Effective mass along ∇y from the ground state's density, in a base-centred orthorhombic lattice with space group Cmme

In the infinite continuum, H = −∇² + (∇²√ρ)/√ρ has ground state √ρ, where

ρ = 1 − 0.5 C₁ + 0.6 C₂
C₁ = cos z
C₂ = cos x sin y sin z

The coordinates are the phases of the reciprocal basis vectors, in which ∇² = ∂x² + 1.5∂y² + 2∂z². For small k along ∇y the lowest band is φ|k|². Bound φ = m/m*, which is also a mean-field condensate's superfluid fraction at this density.

Bounds are rounded outwards (lower ones down, upper ones up). Percentages come from the printed numbers.

For periodic u, the state √ρ exp(iκ(y + u)) has energy κ²J, where J = ⟨ρ|∇(y + u)|²⟩ is a mean over the cell. The best u is exact to order κ², so φ = min J/1.5. Subdividing the cell proves 0.21 ≤ ρ ≤ 1.79, so φ ≥ 0.21. By Cauchy–Schwarz, any conserved current also gives a lower bound. A uniform one gives φ ≥ 1/⟨1/ρ⟩ ≥ 0.80, and straight streamlines (Leggett) the mean of each line's harmonic mean, φ ≥ 0.94. At fixed y, ρ averages to 1, so no u(y) improves on φ ≤ 1.

Any u has a residual r = ∇·ρ∇(y + u), and correcting it would lower J by exactly ⟨r (−∇·ρ∇)⁻¹ r⟩. Replacing ρ there by its extremes puts the minimum between J − R/0.21 and J − R/1.79, where R = ⟨r (−∇²)⁻¹ r⟩. These six waves are needed, with −∇²f = tf:

wave | t | mean square
f₁ = cos x cos y sin z | 4.5 | 1/8
f₂ = sin 2y | 6 | 1/2
f₃ = cos 2x sin 2y | 10 | 1/4
f₄ = cos x cos y sin 2z | 10.5 | 1/8
f₅ = sin 2y cos 2z | 14 | 1/4
f₆ = cos 2x sin 2y cos 2z | 18 | 1/8

∇y·∇C₁ = 0 and ∇y·∇C₂ = 1.5 f₁. So u = 0 has r = 0.9 f₁ and R = 0.9²×(1/8)/4.5 ≈ 0.02250, giving 0.928 ≤ φ ≤ 0.992, which gains nothing from below. Next vary u in f₁.

−∇·(C₁∇f₁) = (13/4) f₄
−∇·(C₂∇f₁) = (3/8) f₂ + (5/8) f₃ − (7/8) f₅ − (9/8) f₆

With coefficient c₁, J = 1.5 − 0.225 c₁ + 0.5625 c₁². Near its minimum, u = 0.2 f₁ has J ≈ 1.47750 and
r = −0.045 f₂ − 0.075 f₃ + 0.325 f₄ + 0.105 f₅ + 0.135 f₆.
Then R ≈ 0.0018903 (its largest parts being 67% from f₄, 10% from f₅ and 8.9% from f₂), so 0.9789 ≤ φ ≤ 0.9843. The best u has the symmetry of ∇y·∇ρ, and all such waves up to a cutoff give:

symmetrized waves in u | J/1.5 ≤ | φ ≥ | φ ≤ | width/(1 − φ) | time
1 with t ≤ 4.5 | 0.9851 | 0.9789 | 0.9843 | 33% | 0.9 ms
3 with t ≤ 8 | 0.9849 | 0.9793 | 0.9843 | 30% | 0.7 ms
7 with t ≤ 12.5 | 0.9839 | 0.9824 | 0.9837 | 7.8% | 0.6 ms
17 with t ≤ 24 | 0.98349 | 0.98329 | 0.98347 | 1.1% | 0.8 ms
41 with t ≤ 42 | 0.983439 | 0.983416 | 0.983437 | 0.13% | 1 ms
92 with t ≤ 72 | 0.9834330 | 0.9834309 | 0.9834327 | 0.011% | 2 ms
207 with t ≤ 124.5 | 0.98343236 | 0.98343228 | 0.98343235 | 0.00042% | 4 ms

So 1.01684676 ≤ m*/m ≤ 1.01684684. Second order in ρ − 1 gives 1 − 0.02250/1.5, which is provably too high, by about 9.5% of 1 − φ. Along ∇x, φ lies in [0.9890, 0.9891], so that direction is lighter. Along ∇z, φ lies in [0.8378, 0.8379], so that direction is heavier.

Changing the modulation gives:

ρ | second order | certified φ
1 − 0.25 C₁ + 0.3 C₂ | 0.9963 | [0.9961, 0.9962]
1 + 0.6 C₂ | 0.9850 | [0.9845, 0.9846]
1 − 0.5 C₁ | 1 | 1